Cutting an open chain of 9 sites into fragments: lower bounds in the Hubbard model

The nine sites have one orbital each, and the eight bonds are 1–2–…–9. The Hamiltonian is H = −t Σ hᵢⱼ + U Σ nᵢ↑nᵢ↓, where hᵢⱼ = Σσ (c†ᵢσ cⱼσ + h.c.) hops along a bond. Here t = 1 and U = 6, so energies are in units of t.

We bound E₀, the lowest energy of this finite lattice model with five electrons, using interacting pieces of at most four sites.

Bounds are rounded outwards (lower ones down, upper ones up, after a tiny safety margin that can shift even round values). Gaps and percentages come from the printed numbers.

From above, the best determinant found gives −5.386 and a Lanczos vector of spin 1/2 over 3024 determinants gives E₀ ≤ −6.286, with a hopping energy of −7.03. For a lower bound, put xᵢ = nᵢ − 1 and qᵢ = xᵢ²/2. Since Σxᵢ = −4, the on-site terms equal 6Σqᵢ − 12, and any multiple μ(Σxᵢ + 4) can be subtracted. If H is cut into pieces, E₀ is at least the sum of their lowest eigenvalues, each taken over all electron numbers N and spins S (Anderson's bound).

Start with the bonds. Each term is shared equally among those of the eight pieces that contain it. Here μ = −3. Like pieces share a row.

piece | how many | N, S | energy ≥
−h₁₂ + 6q₁ + 3q₂ + 3x₁ + (3/2)x₂ | 2 | 1, 1/2 | −1.0001
−h₂₃ + 3(q₂ + q₃) + (3/2)(x₂ + x₃) | 6 | 1, 1/2 or 2, 0 | −1.0001

So E₀ ≥ −2×1.0001 − 6×1.0001 = −8.0008.

The next table tunes the shares, then adds a free-electron piece that spans the whole graph (its minimum is −Σ|one-electron levels|), and then lets overlapping pieces trade terms Sᵢ·Sⱼ, xᵢxⱼ and longer hops that cancel in the sum. Each entry has its own tuned μ. A piece that lies inside a larger one is dropped.

pieces | how many | sites in each | equal | tuned | free piece | trades | gap/hopping energy | seconds
bonds | 8 | 2 | −8.001 | −7.977 | −7.830 | −7.830 | 22% | 0.3
stars (a site and its neighbours) | 7 | 3 | −7.334 | −7.070 | −7.069 | −6.832 | 7.8% | 0.5
connected sets of four | 6 | 4 | −6.976 | −6.673 | −6.673 | −6.603 | 4.5% | 0.6

For the connected sets of four, the three steps remove 44%, 0% and 10% of the equal shares' gap.

Here is a whole certificate on the connected sets of four, with the shares from the column “trades” rounded. Here μ = −3.2, which leaves a constant of 0.8. Copies are images under the symmetry (1↔9, 2↔8, 3↔7, 4↔6). A piece's slack is its mean in the symmetry-averaged trial state less its bound.

piece | copies | N, S | energy ≥ | slack
−0.96h₁₂ + 0.03h₁₃ + 0.05(h₁₄ + h₂₄) − 0.86h₂₃ − 0.51h₃₄ + 6q₁ + 5.79q₂ + 4.63q₃ + 1.36q₄ + 3.19x₁ + 3.05x₂ + 2.36x₃ + 0.56x₄ + 0.02x₂x₃ + 0.04x₂x₄ − 0.12x₃x₄ − 0.11S₂·S₃ − 0.05S₂·S₄ − 0.01S₃·S₄ | 2 | 2, 0 | −1.950 | 0.036
−0.09h₂₃ − 0.02h₂₄ + 0.05h₂₅ − 0.19(h₃₄ + h₄₅) + 0.02h₃₅ + 0.21q₂ + 0.8q₃ + 1.42q₄ + 0.27q₅ + 0.15(x₂ + x₅) + 0.44x₃ + 0.8x₄ − 0.02x₂x₃ − 0.04x₂x₄ − 0.08(x₃x₅ + x₄x₅) + 0.11S₂·S₃ + 0.05S₂·S₄ − 0.04S₃·S₄ + 0.01S₃·S₅ + 0.1S₄·S₅ | 2 | 2, 0 | −0.507 | 0.015
−0.24h₃₄ + 0.01h₃₅ + 0.05h₃₆ − 0.4h₄₅ + 0.02h₄₆ − 0.33h₅₆ + 0.57q₃ + 2.41q₄ + 2.73q₅ + 0.81q₆ + 0.42x₃ + 1.45x₄ + 1.46x₅ + 0.4x₆ + 0.12x₃x₄ + 0.08x₃x₅ + 0.2x₄x₅ − 0.12x₅x₆ + 0.05S₃·S₄ − 0.01(S₃·S₅ + S₅·S₆) − 0.09S₄·S₅ | 2 | 2, 0 | −0.919 | 0.053
−0.04(h₁₂ + h₄₆ + h₈₉) − 0.03(h₁₃ + h₂₄ + h₃₅ + h₅₇ + h₆₈ + h₇₉) − 0.05(h₁₄ + h₂₃ + h₂₅ + h₃₆ + h₄₇ + h₅₈ + h₆₉ + h₇₈) − 0.06(h₃₄ + h₆₇) − 0.08(h₄₅ + h₅₆) + 0.01(x₁ + x₉) − 0.02(x₃ + x₅ + x₇) − 0.01(x₄ + x₆) | 1 | free | −0.663 | 0.123

So E₀ ≥ 0.8 − 2×1.950 − 2×0.507 − 2×0.919 − 0.663 = −6.615. The slacks of all copies add up to 0.331, which is this certificate's gap up to rounding, and 37% of that lies in the free piece. The best entry in the table of all the cuts gives −6.603 ≤ E₀ ≤ −6.286.